Exactly solvable pieces for the spin-1/2 Heisenberg model on a bond-depleted body-centred cubic lattice, J = (1, 1, 3/4)

Spins 1/2 sit on an infinite body-centred cubic lattice with 1/6 of its bonds removed. Its 3D cell has three sites (A, B1, B2), and B1(−1,0,0) is B1 shifted by (−1,0,0) cells. Each cell's ten bonds form three symmetry classes:
class 1, J₁ = 1: A–B1, A–B1(−1,0,0), A–B2(0,1,0), A–B2(−1,1,0) (making one-dimensional strands)
class 2, J₂ = 1: A–B1(0,1,0), A–B1(−1,1,0), A–B2, A–B2(−1,0,0) (making one-dimensional strands)
class 3, J₃ = 3/4: B1–B2(0,0,1), B1–B2(−1,0,1) (making chains)
H = Σ J Sᵢ·Sⱼ counts each bond once, with ħ = 1. Bound the ground-state energy per site, e.

Decimal bounds are rounded outwards (lower ones down, upper ones up). Gaps and percentages come from the printed numbers.

Let cₖ be the mean of ⟨S·S⟩ over class k. The classes have 4/3, 4/3 and 2/3 bonds per site, so e = (4/3)c₁ + (4/3)c₂ + (1/2)c₃. An operator inequality on a small piece, averaged over its symmetry copies, constrains c₁, c₂ and c₃ in any state. Minimizing e under such constraints gives a lower bound. A piece's sites are numbered as listed, and a sum of spins shares its letter with its quantum number.

Single bonds allow −3/4 ≤ c₁, c₂, c₃ ≤ 1/4, so e ≥ −19/8, with the optimum c = (−3/4, −3/4, −3/4).

Stars.
(a) On the six-arm star {B1, A, A(1,0,0), A(0,−1,0), B2(0,0,1), A(1,−1,0), B2(−1,0,1)}, K = S₂+…+S₇ and T = S₁+K give S₁·K = (1/2)T(T+1) − (1/2)K(K+1) − 3/8, with minimum −2 at (K, T) = (3, 5/2) (next −3/2 at (2, 3/2), then −1 at (1, 1/2)). Its bonds 1–2, 1–3 (class 1), 1–4, 1–6 (class 2) and 1–5, 1–7 (class 3) give 2c₁ + 2c₂ + 2c₃ ≥ −2, which the last optimum's −9/2 violates.
(b) On the eight-arm star {A, B1, B2, B1(−1,0,0), B1(0,1,0), B2(−1,0,0), B2(0,1,0), B1(−1,1,0), B2(−1,1,0)}, K = S₂+…+S₉ and T = S₁+K give S₁·K = (1/2)T(T+1) − (1/2)K(K+1) − 3/8, with minimum −5/2 at (K, T) = (4, 7/2) (next −2 at (3, 5/2), then −3/2 at (2, 3/2)). Its bonds 1–2, 1–4, 1–7, 1–9 (class 1) and 1–3, 1–5, 1–6, 1–8 (class 2) give 4c₁ + 4c₂ ≥ −5/2, which the last optimum's −6 violates.
By (a) and (b), e = (1/4)(2c₁ + 2c₂ + 2c₃) + (5/24)(4c₁ + 4c₂) ≥ −1/2 − 25/48 = −49/48, now at c = (−1/4, −3/8, −3/8).

Complete multipartite pieces.
(c) On the complete bipartite graph of 2 + 3 sites {B1, B1(1,0,0), A(1,0,0), B2(0,0,1), A(1,−1,0)}, K = S₁+S₂, L = S₃+S₄+S₅ and T = K+L give K·L = (1/2)T(T+1) − (1/2)L(L+1) − (1/2)K(K+1), with minimum −5/2 at (K, L, T) = (1, 3/2, 1/2) (next −1 at (1, 1/2, 1/2) and (1, 3/2, 3/2)). Its bonds 1–3, 2–3 (class 1), 1–5, 2–5 (class 2) and 1–4, 2–4 (class 3) give 2c₁ + 2c₂ + 2c₃ ≥ −5/2, which the last optimum's −2 satisfies.
They gain nothing, as c = (−1/4, −3/8, −3/8) still satisfies all 8 inequalities kept for these pieces. The others aren't listed here.

Trial states give upper bounds.
Put B1 and B2 down and A up, reversing with each step along the third axis. Then 4 of 4, 4 of 4 and 2 of 2 bonds are antiparallel, so c = (−1/4, −1/4, −1/4) and e ≤ −19/24 < −0.7916.
On each antiparallel bond, with i up and j down, now apply exp(−2iθ SˣᵢSʸⱼ), and write s = sin θ, u = cos θ. These gates commute, and a partner of spin S shortens a site's mean spin by u^(2S). Summing 2S over a site's partners gives m = 8 (A) and 6 (B1, B2). With g = uᵐ⁻¹, a gated bond's ⟨S·S⟩ is multiplied by gᵢgⱼ + s(gᵢ + gⱼ):
  c₁ = −(1/4)u¹² − (1/4)su⁵ − (1/4)su⁷
  c₂ = −(1/4)u¹² − (1/4)su⁵ − (1/4)su⁷
  c₃ = −(1/4)u¹⁰ − (1/2)su⁵
At s = 0.15, c ≈ (−0.28815, −0.28815, −0.29396) and e ≤ −0.9153.

Each row keeps the pieces above it, except in the last column. Gaps run from the exact fractions above to the −0.9153 of the gated state, relative to its magnitude.
pieces added | inequalities kept for these pieces (the strongest for each left side) | e ≥ | gap | e ≥ from these and single bonds
single bonds | 6 | −2.3750 | 159% | −2.3750
stars | 18 | −1.0209 | 12% | −1.0209
complete multipartite pieces | 8 | −1.0209 | 12% | −1.2500
The last column also rests on:
  4c₁ + 4c₂ ≥ −3, from equal weights on the complete bipartite graph of 2 + 4 sites {A, A(1,0,0), B1, B2, B1(0,1,0), B2(0,1,0)}
  for complete multipartite pieces, e = (1/4)(2c₁ + 2c₂ + 2c₃) + (5/24)(4c₁ + 4c₂) ≥ −5/8 − 5/8 = −5/4
Of the inequalities kept in all rows together, 22 aren't printed above, as no bound in the table needs them.

So −1.0209 ≤ e ≤ −0.9153. The gated state leaves slack 0.2595 in (a) and 0.1948 in (b). Multiplied by 1/4 and 5/24, that is 61% and 38% of the gap of 0.1056 (99% in all, owing to rounding). With e ≤ −0.9153, single bonds and the lettered inequalities force −0.502 ≤ c₃ ≤ −0.163.

Varying J₂ alone also uses:
  4c₁ ≥ −3/2, from equal weights on the four-arm star {A, B1, B1(−1,0,0), B2(0,1,0), B2(−1,1,0)}
  4c₂ ≥ −3/2, from equal weights on the four-arm star {A, B2, B1(0,1,0), B2(−1,0,0), B1(−1,1,0)}
  2c₁ + 2c₃ ≥ −3/2, from equal weights on the four-arm star {B1, A, A(1,0,0), B2(0,0,1), B2(−1,0,1)}
The bound is then a broken line:
J₂ | optimal c | e ≥
0 to 1 | (−3/8, −1/4, −3/8) | −11/16 − (1/3)J₂
1 to 2 | (−1/4, −3/8, −3/8) | −25/48 − (1/2)J₂